Raising a lower bound with dressed operators: 4 electrons in 5 orbitals of dimethylzinc with its C1–Zn and Zn–C3 bonds stretched to 3.25 Å

Dimethylzinc (C₂H₆Zn, SMILES C[Zn]C, with its heavy atoms numbered from the left), with its C1–Zn and Zn–C3 bonds stretched from 2.04 to 3.25 Å. Its heavy atoms lie along y. We keep 4 electrons in 5 localized RHF/def2-SVP orbitals, and freeze the other 44. Filled in the mean field: 1 = σ(C1–Zn), 2 = σ(Zn–C3). Empty: 3 = px(Zn), 4 = py(Zn), 5 = σ*(C1–Zn–C3).

Let a_p and b_p remove an up and a down electron from orbital p, and E_pq = a_p†a_q + b_p†b_q. Then H = Σ h_pq E_pq + ½ Σ (pq|rs) (E_pq E_rs − δ_qr E_ps) is defined by these rounded integrals, with h_pq = h_qp and (pq|rs) = (qp|rs) = (rs|pq). Any others are set to zero. That can drop small repulsion integrals. With that and the rounding, this H is only a model of the active space. Energies are in millihartree.
h11 = −966, h22 = −966, h33 = −716, h44 = −704, h55 = −862, h12 = −20, h14 = 5, h15 = 6, h24 = −5, h25 = 6
(11|11) = 364, (11|22) = 156, (11|33) = 232, (11|44) = 264, (11|55) = 264, (22|22) = 364, (22|33) = 232, (22|44) = 264, (22|55) = 264, (33|33) = 354, (33|44) = 270, (33|55) = 230, (44|44) = 293, (44|55) = 265, (55|55) = 282
(12|12) = 14, (13|13) = 23, (14|14) = 49, (15|15) = 92, (23|23) = 23, (24|24) = 49, (25|25) = 92, (34|34) = 16, (35|35) = 30, (45|45) = 83
(11|12) = −9, (11|14) = −7, (11|15) = 79, (11|24) = 8, (11|25) = −54, (11|45) = −87, (22|12) = −9, (22|14) = −8, (22|15) = −54, (22|24) = 7, (22|25) = 79, (22|45) = 87, (33|12) = 33, (33|14) = 35, (33|15) = −50, (33|24) = −35, (33|25) = −50, (44|12) = 5, (44|14) = 11, (44|15) = −9, (44|24) = −11, (44|25) = −9, (55|12) = −13, (55|14) = −21, (55|15) = 21, (55|24) = 21, (55|25) = 21
(12|14) = 17, (12|15) = −22, (12|24) = −17, (12|25) = −22, (13|23) = 19, (13|34) = 5, (13|35) = −25, (14|15) = −45, (14|24) = −6, (14|25) = −11, (15|24) = 11, (15|25) = −22, (15|45) = −58, (23|34) = −5, (23|35) = −25, (24|25) = 45, (25|45) = 58

E₀ is the lowest energy of this finite-basis H for 4 electrons with total spin 0. ⟨H⟩ is linear in the moments γ_pq = ⟨E_pq⟩ and Γ(pq|rs) = ⟨E_pq E_rs⟩ − δ_qr γ_ps, the spin-free one- and two-electron reduced density matrices (RDMs). As H is real, we can take the state to be real, with γ_pq = γ_qp and Γ(pq|rs) = Γ(rs|pq) = Γ(qp|sr). Minimizing ⟨H⟩ over all values of the moments that meet a chosen set of necessary conditions is a semidefinite program, and gives a lower bound (the variational 2-RDM method, or bootstrap).

Our operators are the excitations E_pq, the triplet excitations M_pq = √6 b_p†a_q, the singlet pairs S_pq = b_q a_p + b_p a_q, the triplet pairs T_pq = √6 a_q a_p, the hole pairs S† and T†, and c_p = √2 a_p and c†. The square roots only clear fractions. Averaging a state over all directions of its spin leaves γ and Γ unchanged, so we always do so, for trial states too. Then γ and Γ determine the averages of our operators' products, through ⟨a_p†a_q⟩ = γ_pq/2, ⟨a_p†b_r†b_s a_q⟩ = [2Γ(pq|rs) + Γ(ps|rq)]/6 and ⟨a_p†a_r†a_s a_q⟩ = [Γ(pq|rs) − Γ(ps|rq)]/6, and the same with a and b exchanged.

The N-representability conditions that we impose are:
- Sum rules, two for the number of electrons and one for the total spin: Σ γ_pp = 4, Σ_r Γ(pq|rr) = 3γ_pq and Σ_r Γ(pr|rq) = 0.
- The square O†O has ⟨O†O⟩ ≥ 0 for every real combination O of the operators in a chosen basis, so that their moment matrix ⟨A†B⟩ is positive semidefinite. It has a block for each type of operator, and the constant 1 counts as type E. Complete blocks give the P (S, T), Q (S†, T†) and G (E, M) conditions.

For a cubic operator O, the three-body terms cancel in the anticommutator {O†, O} = O†O + OO†, which we take as its square. So ⟨{O†, O}⟩ ≥ 0 is one more condition on the same moments (Erdahl). Cubic operators in the basis get blocks of their own, with entries ⟨{A†, B}⟩. The blocks Ec and Ma hold the products E_pq c_r (spin 1/2) and M_pq a_r (spin 3/2), and if complete they give the T2 condition. Sc and Ta hold S_pq c_r (spin 1/2) and T_pq a_r (spin 3/2), and give T1. Not all are independent, as S_pq c_r + S_qr c_p + S_rp c_q = 0.

This H is small enough to diagonalize, so we do that first. To make a trial state, we take the main kets of the exact lowest state, and optimize and round their amplitudes. This trial state, which we don't normalize, gives an upper bound. In its kets, pq creates the singlet pair a_p†b_q† + a_q†b_p†, and pp creates a_p†b_p†.
ψ = 500|11 22⟩ − 147|11 55⟩ − 147|22 55⟩ − 144|12 55⟩ − 57|11 45⟩ + 57|22 45⟩ − 52|11 25⟩ − 52|15 22⟩ + 33|44 55⟩ + 32|12 33⟩ + 27|11 24⟩ − 27|14 22⟩ − 26|11 44⟩ − 26|22 44⟩ + 22|12 44⟩ + 22|14 25⟩ − 22|15 24⟩ + 21|33 55⟩ − 14|11 33⟩ + 14|15 33⟩ − 14|22 33⟩ + 14|25 33⟩ − 9|14 55⟩ + 9|24 55⟩ + 8|14 33⟩ − 8|24 33⟩ − 4|15 44⟩ − 4|25 44⟩
Its energy is U ≈ −2640.932, and its correlation energy, counted from its first ket, is 101. The orbitals hold 1.68, 1.68, 0.02, 0.08 and 0.54 electrons. By the gap we mean U minus the lower bound, and by a gain or loss a rise or fall of the lower bound. We also use E₀ to judge our progress and decide when to stop.

We start with every linear and quadratic operator in the basis. The bound is then −2642.704.

The solver's cost grows with the size of the moment matrix, so here we add dressed operators: fixed combinations of up to 4 terms, each of which takes only one row. To find candidates, we take the matrix that each cubic block would have if it were complete, as 1 − θ times its value at the minimizer plus θ times its value in ψ. We search it for small submatrices with a negative eigenvalue, and round the lowest eigenvectors of the most promising. There are three ways to use each: imposing only its own square, adding it to the basis as one operator, so that it can mix with the others in its block, and adding each of its terms separately. Each way includes the one before. At each step we try each candidate as one operator, and keep the one that gains most. Afterwards we compare the three ways for the winner and a random sample of the others. Choices are made before rounding, and ties or very near ties are broken arbitrarily. Gains, losses and computed bounds follow from the rounded gaps, so a very small gain or loss shows as zero. Moments, matrix entries, weights and other diagnostics are each rounded from unrounded values, so they can disagree in the last digits, or show as zero when small. Numbers are computed in floating point unless they are called proved. Proved bounds are rounded outwards, and the windows between them come from the printed numbers, as do percentages. By the minimizer we mean the optimal moments, taken near their analytic centre if they aren't unique.

The dual solution is a certificate: it writes ⟨H⟩ as the bound plus nonnegative terms, such as weighted squares. A term's slack is its value in ψ, so the slacks add up to the gap and show where the bound, or ψ, falls short. In a tight certificate, an operator's square can therefore have a large weight only if the operator nearly annihilates ψ. A certificate's split into squares isn't unique, so squares that we quote in different places can come from different splits. If a square averages to −v at the minimizer, forcing it up to zero should raise the bound by about kv²/2, where k is its stiffness. A new operator often gains more than that, since it allows other squares too. One extra solve gives the stiffness of every square: 1/k = gᵀ(∇²Φ)⁻¹g, where g is the gradient of that average with respect to the independent moments, and Φ = −μ Σ log det is the interior-point solver's barrier, summed over the blocks and scalar inequalities, at the central path's point with μ = gap/200.

Step 1. The gap is 1.772. We try 9 candidates, and show 5.
Terms with most slack, taking at most one from each block: the square of E54 − 0.69 E11 + 0.69 E22 − 0.66 E15 + … with weight 91 has 0.44; the square of S11† + S22† − 0.93 S15† − 0.93 S25† + … with weight 5.4 has 0.33.
The minimizer has Γ(11|55) = 0.515 (0.547 in ψ) and Γ(22|55) = 0.515 (0.547 in ψ). For A = M41a5, B = M42a5, C = M41a4 and D = M41a2,
⟨{A†, A}⟩ = 3γ44 − 2Γ(11|44) + Γ(11|55) − Γ(14|41) − Γ(15|51) − 2Γ(44|55) − Γ(45|54) = 0.715
⟨{A†, B}⟩ = −2Γ(12|44) + Γ(12|55) − Γ(14|42) − Γ(15|52) = 0.632, ⟨{B†, B}⟩ = 3γ44 − 2Γ(22|44) + Γ(22|55) − Γ(24|42) − Γ(25|52) − 2Γ(44|55) − Γ(45|54) = 0.715
⟨{A†, C}⟩ = Γ(11|45) − Γ(14|51) − 3Γ(44|45) = 0.097, ⟨{B†, C}⟩ = Γ(12|45) − Γ(15|42) = 0.099, ⟨{C†, C}⟩ = 3γ44 − Γ(11|44) − 2Γ(14|41) − 3Γ(44|44) = 0.121
⟨{A†, D}⟩ = Γ(11|25) − Γ(12|51) − Γ(24|45) − 2Γ(25|44) = −0.420, ⟨{B†, D}⟩ = Γ(12|25) + Γ(14|45) − Γ(15|22) + 2Γ(15|44) = 0.420, ⟨{C†, D}⟩ = Γ(11|24) − Γ(12|41) − 3Γ(24|44) = 0.30, ⟨{D†, D}⟩ = 3γ44 + Γ(11|22) − 2Γ(11|44) − Γ(12|21) − Γ(14|41) − 2Γ(22|44) − Γ(24|42) = 4.19
So O = A − 0.9B − 0.5C + 0.2D has ⟨{O†, O}⟩ = −0.033, against 0.021 in ψ.
θ | O | ⟨{O†, O}⟩ | in ψ | k | kv²/2 | gain from its square | as one operator | as separate terms
0 | E35c3 + 0.5 E33c5 − 0.4 E31c3 − 0.2 E33c1 | −0.0073 | 0 | 2000 | 0.053 | 0.049 | 0.049 | 0.050
0 | M41a5 − 0.9 M42a5 − 0.5 M41a4 + 0.2 M41a2 | −0.033 | 0.021 | 210 | 0.11 | 0.101 | 0.101 | 0.128
0 | M42a5 − 0.9 M41a5 + 0.5 M42a4 − 0.2 M41a2 | −0.032 | 0.021 | 210 | 0.11 | 0.101 | 0.101 | 0.128
0 | M31a3 + M32a3 | −0.0083 | 0 | 1400 | 0.048 | 0.049 | 0.049 | 0.071
0.7 | S11c3 − S22c3 − 0.45 S45c3 | −0.053 | 0.0034 | 49 | 0.069 | 0.066 | 0.066 | 0.066
We keep M41a5 − 0.9 M42a5 − 0.5 M41a4 + 0.2 M41a2.

Step 2. The gap is 1.671. We try 8 candidates, and show 5.
The minimizer has Γ(33|33) = 0.026 (0.021 in ψ) and Γ(23|35) = 0.001 (−0.003 in ψ; coefficient −50 in ⟨H⟩). For A = M32a3, B = M31a3 and C = M33a5,
⟨{A†, A}⟩ = 3γ33 − Γ(22|33) − 2Γ(23|32) − 3Γ(33|33) = −0.003
⟨{A†, B}⟩ = −Γ(12|33) − 2Γ(13|32) = −0.001, ⟨{B†, B}⟩ = 3γ33 − Γ(11|33) − 2Γ(13|31) − 3Γ(33|33) = −0.003
⟨{A†, C}⟩ = 2Γ(23|35) + Γ(25|33) = 0.004, ⟨{B†, C}⟩ = 2Γ(13|35) + Γ(15|33) = 0.004, ⟨{C†, C}⟩ = 3γ33 − 3Γ(33|33) − Γ(33|55) − 2Γ(35|53) = 0.005
So O = A + 0.8B − 0.7C has ⟨{O†, O}⟩ = −0.014, against 0 in ψ.
θ | O | ⟨{O†, O}⟩ | in ψ | k | kv²/2 | gain from its square | as one operator | as separate terms
0 | E35c3 + 0.5 E33c5 | −0.0032 | 0 | 3100 | 0.016 | 0.016 | 0.016 | 0.016
0 | E35c3 − 0.5 E32c3 + 0.5 E33c5 − 0.2 E33c2 | −0.0061 | 0.00021 | 1500 | 0.028 | 0.026 | 0.026 | 0.030
0 | M32a3 + 0.8 M31a3 − 0.7 M33a5 | −0.014 | 0 | 520 | 0.051 | 0.049 | 0.090 | 0.199
0.7 | S11c3 − S22c3 − 0.45 S45c3 | −0.045 | 0.0034 | 45 | 0.046 | 0.047 | 0.047 | 0.047
0 | S25c3 + 0.5 S15c3 + 0.5 S24c3 − 0.17 S55c3 | −0.016 | 0.015 | 430 | 0.055 | 0.046 | 0.046 | 0.050
We keep M32a3 + 0.8 M31a3 − 0.7 M33a5.

Step 3. The gap is 1.581. We try 7 candidates, and show 4.
The minimizer has Γ(33|33) = 0.025 (0.021 in ψ) and Γ(13|31) = −0.004 (−0.008 in ψ; coefficient 23 in ⟨H⟩). For A = M31a3, B = M32a3 and C = M33a5,
⟨{A†, A}⟩ = 3γ33 − Γ(11|33) − 2Γ(13|31) − 3Γ(33|33) = −0.005
⟨{A†, B}⟩ = −Γ(12|33) − 2Γ(13|32) = 0.004, ⟨{B†, B}⟩ = 3γ33 − Γ(22|33) − 2Γ(23|32) − 3Γ(33|33) = 0.000
⟨{A†, C}⟩ = 2Γ(13|35) + Γ(15|33) = 0.004, ⟨{B†, C}⟩ = 2Γ(23|35) + Γ(25|33) = 0.000, ⟨{C†, C}⟩ = 3γ33 − 3Γ(33|33) − Γ(33|55) − 2Γ(35|53) = 0.00
So O = A − 0.5B − 0.3C has ⟨{O†, O}⟩ = −0.011, against 0 in ψ.
θ | O | ⟨{O†, O}⟩ | in ψ | k | kv²/2 | gain from its square | as one operator | as separate terms
0 | E34c3 + 0.5 E33c4 | −0.0027 | 0 | 7200 | 0.026 | 0.029 | 0.029 | 0.029
0 | E34c3 + 0.8 E35c3 + 0.5 E33c4 + 0.4 E33c5 | −0.0062 | 0 | 1100 | 0.021 | 0.021 | 0.021 | 0.054
0 | M31a3 − 0.5 M32a3 − 0.3 M33a5 | −0.011 | 0 | 670 | 0.041 | 0.036 | 0.080 | 0.109
0 | M31a3 − 0.6 M32a3 | −0.010 | 0 | 2100 | 0.11 | 0.076 | 0.078 | 0.109
We keep M31a3 − 0.5 M32a3 − 0.3 M33a5.

Step 4. The gap is 1.501. We try 8 candidates, and show 4.
The minimizer has Γ(12|12) = 0.103 (0.085 in ψ; coefficient 14 in ⟨H⟩). For A = S11c3, B = S22c3 and C = S45c3,
⟨{A†, A}⟩ = 8 − 8γ11 − 4γ33 + 4Γ(11|11) + 4Γ(11|33) = 0.667
⟨{A†, B}⟩ = 4Γ(12|12) = 0.410, ⟨{B†, B}⟩ = 8 − 8γ22 − 4γ33 + 4Γ(22|22) + 4Γ(22|33) = 0.670
⟨{A†, C}⟩ = 4Γ(14|15) = 0.641, ⟨{B†, C}⟩ = 4Γ(24|25) = −0.639, ⟨{C†, C}⟩ = 4 − 2γ33 − 2γ44 − 2γ55 + Γ(33|44) + Γ(33|55) + 2Γ(44|55) + 2Γ(45|54) = 2.88
So O = A − B − 0.4C has ⟨{O†, O}⟩ = −0.046, against 0.013 in ψ.
θ | O | ⟨{O†, O}⟩ | in ψ | k | kv²/2 | gain from its square | as one operator | as separate terms
0 | E34c3 + 0.5 E33c4 | −0.0014 | 0 | 3900 | 0.004 | 0.006 | 0.006 | 0.006
0 | M44a5 − 0.6 M21a5 − 0.56 M12a5 + 0.2 M21a4 | −0.0065 | 0.011 | 520 | 0.011 | 0.012 | 0.067 | 0.075
0.7 | M33a5 − 0.3 M32a3 | −0.0041 | 0 | 2400 | 0.020 | 0.020 | 0.029 | 0.029
0 | S11c3 − S22c3 − 0.4 S45c3 | −0.046 | 0.013 | 47 | 0.050 | 0.047 | 0.047 | 0.062
We keep M44a5 − 0.6 M21a5 − 0.56 M12a5 + 0.2 M21a4.

Step 5. The gap is 1.434. We try 7 candidates, and show 5.
Slack in each block or other part of the certificate, leaving out any that rounds to zero: E 0.55, M 0.14, S 0.30, S† 0.32, Ma 0.12.
The minimizer has Γ(22|55) = 0.536 (0.547 in ψ) and Γ(11|55) = 0.537 (0.547 in ψ). For A = M42a5, B = M41a5, C = M42a4 and D = M41a2,
⟨{A†, A}⟩ = 3γ44 − 2Γ(22|44) + Γ(22|55) − Γ(24|42) − Γ(25|52) − 2Γ(44|55) − Γ(45|54) = 0.7357
⟨{A†, B}⟩ = −2Γ(12|44) + Γ(12|55) − Γ(14|42) − Γ(15|52) = 0.6345, ⟨{B†, B}⟩ = 3γ44 − 2Γ(11|44) + Γ(11|55) − Γ(14|41) − Γ(15|51) − 2Γ(44|55) − Γ(45|54) = 0.7390
⟨{A†, C}⟩ = Γ(22|45) − Γ(24|52) − 3Γ(44|45) = −0.0878, ⟨{B†, C}⟩ = Γ(12|54) − Γ(14|52) = −0.1030, ⟨{C†, C}⟩ = 3γ44 − Γ(22|44) − 2Γ(24|42) − 3Γ(44|44) = 0.120
⟨{A†, D}⟩ = Γ(12|25) + Γ(14|45) − Γ(15|22) + 2Γ(15|44) = 0.441, ⟨{B†, D}⟩ = Γ(11|25) − Γ(12|51) − Γ(24|45) − 2Γ(25|44) = −0.439, ⟨{C†, D}⟩ = Γ(12|24) − Γ(14|22) + 3Γ(14|44) = 0.298, ⟨{D†, D}⟩ = 3γ44 + Γ(11|22) − 2Γ(11|44) − Γ(12|21) − Γ(14|41) − 2Γ(22|44) − Γ(24|42) = 4.142
So O = A − 0.9B + 0.5C − 0.24D has ⟨{O†, O}⟩ = −0.0072, against 0.020 in ψ.
θ | O | ⟨{O†, O}⟩ | in ψ | k | kv²/2 | gain from its square | as one operator | as separate terms
0 | E34c3 + 0.5 E33c4 | −0.0021 | 0 | 4400 | 0.010 | 0.014 | 0.014 | 0.014
0 | E34c3 + 0.7 E31c3 + 0.5 E33c4 + 0.3 E33c1 | −0.0046 | 0.00021 | 4800 | 0.051 | 0.039 | 0.039 | 0.043
0 | M42a5 − 0.9 M41a5 + 0.5 M42a4 − 0.24 M41a2 | −0.0072 | 0.020 | 360 | 0.009 | 0.010 | 0.054 | 0.066
0 | S11c3 − S22c3 − 0.4 S45c3 | −0.029 | 0.013 | 79 | 0.033 | 0.028 | 0.028 | 0.043
0.7 | S15c3 + 0.4 S24c3 − 0.37 S12c3 − 0.095 S45c3 | −0.0025 | 0.00075 | 1100 | 0.003 | 0.004 | 0.004 | 0.006
We keep M42a5 − 0.9 M41a5 + 0.5 M42a4 − 0.24 M41a2.

Step 6. The gap is 1.380. We try 7 candidates, and show 4.
The minimizer has Γ(33|33) = 0.0241 (0.0209 in ψ) and Γ(11|33) = 0.0123 (0.0158 in ψ). For A = E31c3 and B = E33c1,
⟨{A†, A}⟩ = 2γ33 + Γ(11|33) + 2Γ(13|31) − Γ(33|33) = 0.0226
⟨{A†, B}⟩ = −γ33 − Γ(33|33) = −0.0483, ⟨{B†, B}⟩ = 2γ33 + 2Γ(33|33) = 0.0967
So O = A + 0.5B has ⟨{O†, O}⟩ = −0.0015, against 0 in ψ.
θ | O | ⟨{O†, O}⟩ | in ψ | k | kv²/2 | gain from its square | as one operator | as separate terms
0 | E34c3 + 0.5 E33c4 | −0.0015 | 0 | 5800 | 0.007 | 0.007 | 0.007 | 0.007
0 | E31c3 + 0.5 E33c1 | −0.0015 | 0 | 10000 | 0.011 | 0.017 | 0.017 | 0.017
0 | S11c3 − S22c3 − 0.45 S45c3 | −0.024 | 0.0034 | 96 | 0.028 | 0.023 | 0.023 | 0.023
0.7 | S15c3 − 0.5 S14c3 − 0.46 S12c3 + 0.25 S25c3 | −0.010 | 0.0017 | 1600 | 0.080 | 0.069 | 0.069 | 0.091
We keep S15c3 − 0.5 S14c3 − 0.46 S12c3 + 0.25 S25c3.

Step 7. The gap is 1.311. We try 8 candidates, and show 5.
Terms with most slack: the square of E54 + 0.71 E22 − 0.65 E11 + 0.61 E25 + … with weight 60 has 0.26; the square of S11† + 0.72 S22† + 0.44 S55† + 0.43 S12† + … with weight 14 has 0.18.
The minimizer has Γ(33|33) = 0.0236 (0.0209 in ψ) and Γ(13|32) = 0.0028 (0.0041 in ψ; coefficient 38 in ⟨H⟩). For A = E32c3, B = E31c3, C = E33c2 and D = E33c1,
⟨{A†, A}⟩ = 2γ33 + Γ(22|33) + 2Γ(23|32) − Γ(33|33) = 0.0223
⟨{A†, B}⟩ = Γ(12|33) + 2Γ(13|32) = −0.0015, ⟨{B†, B}⟩ = 2γ33 + Γ(11|33) + 2Γ(13|31) − Γ(33|33) = 0.0226
⟨{A†, C}⟩ = −γ33 − Γ(33|33) = −0.0473, ⟨{B†, C}⟩ = 0, ⟨{C†, C}⟩ = 2γ33 + 2Γ(33|33) = 0.095
⟨{A†, D}⟩ = 0, ⟨{B†, D}⟩ = −γ33 − Γ(33|33) = −0.0473, ⟨{C†, D}⟩ = 0, ⟨{D†, D}⟩ = 2γ33 + 2Γ(33|33) = 0.095
So O = A + 0.9B + 0.5C + 0.4D has ⟨{O†, O}⟩ = −0.0045, against 0.00021 in ψ.
θ | O | ⟨{O†, O}⟩ | in ψ | k | kv²/2 | gain from its square | as one operator | as separate terms
0.7 | E32c3 + 0.5 E33c2 | −0.0014 | 0 | 13000 | 0.013 | 0.017 | 0.017 | 0.017
0 | E31c3 + 0.5 E33c1 | −0.0011 | 0 | 11000 | 0.007 | 0.007 | 0.007 | 0.007
0 | E32c3 + 0.9 E31c3 + 0.5 E33c2 + 0.4 E33c1 | −0.0045 | 0.00021 | 6000 | 0.061 | 0.045 | 0.045 | 0.050
0 | S11c3 − S22c3 − 0.45 S45c3 | −0.021 | 0.0034 | 89 | 0.020 | 0.015 | 0.046 | 0.058
0 | S25c3 − 0.4 S12c3 + 0.4 S24c3 | −0.0084 | 0.0025 | 2400 | 0.085 | 0.067 | 0.101 | 0.110
We keep S25c3 − 0.4 S12c3 + 0.4 S24c3.

Step 8. The gap is 1.210. We try 8 candidates, and show 4.
The minimizer has Γ(34|43) = −0.004 (−0.001 in ψ; coefficient 16 in ⟨H⟩) and Γ(33|33) = 0.0235 (0.0209 in ψ). For A = E34c3 and B = E33c4,
⟨{A†, A}⟩ = 2γ33 − Γ(33|33) + Γ(33|44) + 2Γ(34|43) = 0.0218
⟨{A†, B}⟩ = −γ33 − Γ(33|33) = −0.0470, ⟨{B†, B}⟩ = 2γ33 + 2Γ(33|33) = 0.0940
So O = A + 0.5B has ⟨{O†, O}⟩ = −0.0017, against 0 in ψ.
θ | O | ⟨{O†, O}⟩ | in ψ | k | kv²/2 | gain from its square | as one operator | as separate terms
0 | E34c3 + 0.5 E33c4 | −0.0017 | 0 | 5300 | 0.008 | 0.006 | 0.006 | 0.006
0 | E31c3 + 0.5 E33c1 | −0.0015 | 0 | 11000 | 0.012 | 0.009 | 0.009 | 0.009
0 | E34c3 − 0.7 E32c3 + 0.5 E33c4 − 0.3 E33c2 | −0.0032 | 0.00021 | 6400 | 0.033 | 0.015 | 0.015 | 0.021
0.7 | S11c3 − S22c3 − 0.46 S45c3 | −0.023 | 0.0032 | 100 | 0.026 | 0.030 | 0.042 | 0.059
We keep S11c3 − S22c3 − 0.46 S45c3.

Step 9. The gap is 1.168. We try 6 candidates, and show 5.
The minimizer has Γ(23|32) = −0.0100 (−0.0079 in ψ; coefficient 23 in ⟨H⟩) and Γ(33|33) = 0.0231 (0.0209 in ψ). For A = E32c3 and B = E33c2,
⟨{A†, A}⟩ = 2γ33 + Γ(22|33) + 2Γ(23|32) − Γ(33|33) = 0.0220
⟨{A†, B}⟩ = −γ33 − Γ(33|33) = −0.0462, ⟨{B†, B}⟩ = 2γ33 + 2Γ(33|33) = 0.0925
So O = A + 0.5B has ⟨{O†, O}⟩ = −0.0011, against 0 in ψ.
θ | O | ⟨{O†, O}⟩ | in ψ | k | kv²/2 | gain from its square | as one operator | as separate terms
0 | E32c3 + 0.5 E33c2 | −0.0011 | 0 | 15000 | 0.009 | 0.014 | 0.014 | 0.014
0 | E31c3 + 0.9 E32c3 + 0.5 E33c1 + 0.5 E33c2 | −0.0048 | 0.00021 | 5900 | 0.068 | 0.039 | 0.039 | 0.044
0 | E31c3 + 0.5 E33c1 + 0.1 E32c3 | −0.0014 | 0.00021 | 11000 | 0.011 | 0.014 | 0.014 | 0.015
0 | M51a4 + M52a4 + 0.3 M52a5 − 0.15 M51a2 | −0.030 | 0.029 | 110 | 0.050 | 0.043 | 0.066 | 0.108
0 | M51a4 + M52a4 − 0.1 M51a2 | −0.017 | 0.023 | 97 | 0.014 | 0.015 | 0.025 | 0.038
We keep M51a4 + M52a4 + 0.3 M52a5 − 0.15 M51a2.

Step 10. The gap is 1.102. We try 4 candidates.
The minimizer has Γ(33|33) = 0.0227 (0.0209 in ψ) and Γ(11|33) = 0.0149 (0.0158 in ψ). For A = E31c3 and B = E33c1,
⟨{A†, A}⟩ = 2γ33 + Γ(11|33) + 2Γ(13|31) − Γ(33|33) = 0.0219
⟨{A†, B}⟩ = −γ33 − Γ(33|33) = −0.0455, ⟨{B†, B}⟩ = 2γ33 + 2Γ(33|33) = 0.0909
So O = A + 0.5B has ⟨{O†, O}⟩ = −0.00088, against 0 in ψ.
θ | O | ⟨{O†, O}⟩ | in ψ | k | kv²/2 | gain from its square | as one operator | as separate terms
0 | E34c3 + 0.5 E33c4 | −0.00061 | 0 | 7700 | 0.001 | 0.001 | 0.001 | 0.001
0 | E32c3 + 0.5 E33c2 | −0.0013 | 0 | 16000 | 0.014 | 0.018 | 0.018 | 0.018
0 | E31c3 + 0.5 E33c1 | −0.00088 | 0 | 12000 | 0.005 | 0.006 | 0.006 | 0.006
0 | E32c3 + 0.8 E31c3 + 0.5 E33c2 + 0.4 E33c1 | −0.0036 | 0 | 7400 | 0.048 | 0.028 | 0.028 | 0.028
We keep E32c3 + 0.8 E31c3 + 0.5 E33c2 + 0.4 E33c1.

With 10 dressed operators, the bound is −2642.006 and the gap is 1.074. We stop here, because our limited search finds no candidate that gains much, though a wider one might. The operators' squares alone would leave a gap of 1.422, and their separate terms (28 operators) would leave 0.682.
For comparison, a greedy search with up to 10 plain operators, which also adds many operators at once and prunes them, picks these, with the gap after each: M11a2, M12a5, M21a4, M21a5, M41a2, M41a5, M42a4, M42a5, M44a5 and M51a5 → 1.196.

Completing every cubic block would leave a gap of 0.033.

The sum-of-squares certificate for the conditions that we chose, rounded to rational numbers and verified in exact arithmetic, proves E₀ ≥ −2642.006. These are some of its main squares:
weight | operator | slack
88 | E54 − 0.58 E15 − 0.57 E11 + 0.51 E22 + … | 0.16
64 | E14 − 0.47 E55 − 0.46 E15 + 1.38 + … | 0.12
58 | E24 + 0.48 E55 + 0.46 E25 − 1.38 + … | 0.12
23 | S22† + 0.56 S25† + 0.51 S11† + 0.37 S55† + … | 0.10
14 | E25 − 0.93 E15 + 0.51 E52 − 0.51 E51 + … | 0.01
13 | S11† + 0.96 S15† − 0.72 S25† − 0.31 S45† + … | 0.04
To see why E11 and E22 go together, note that E11|11 22⟩ = E22|11 22⟩. So this ket of ψ is annihilated by E11 − E22. Its square averages to 0.66 in ψ, against 3.2 for E11 alone.
Since E14 takes an electron from the nearly empty py(Zn), it nearly annihilates ψ, and its square averages to only 0.063 there.
Since E24 takes an electron from the nearly empty py(Zn), it nearly annihilates ψ, and its square averages to only 0.063 there.

With the trial state, we have proved −2642.006 ≤ E₀ ≤ −2640.932, a window of 1.074, or 1.1% of ψ's correlation energy. Our earlier diagonalization gave E₀ ≈ −2640.963, so the lower bound is off by 1.043 and the upper by 0.031.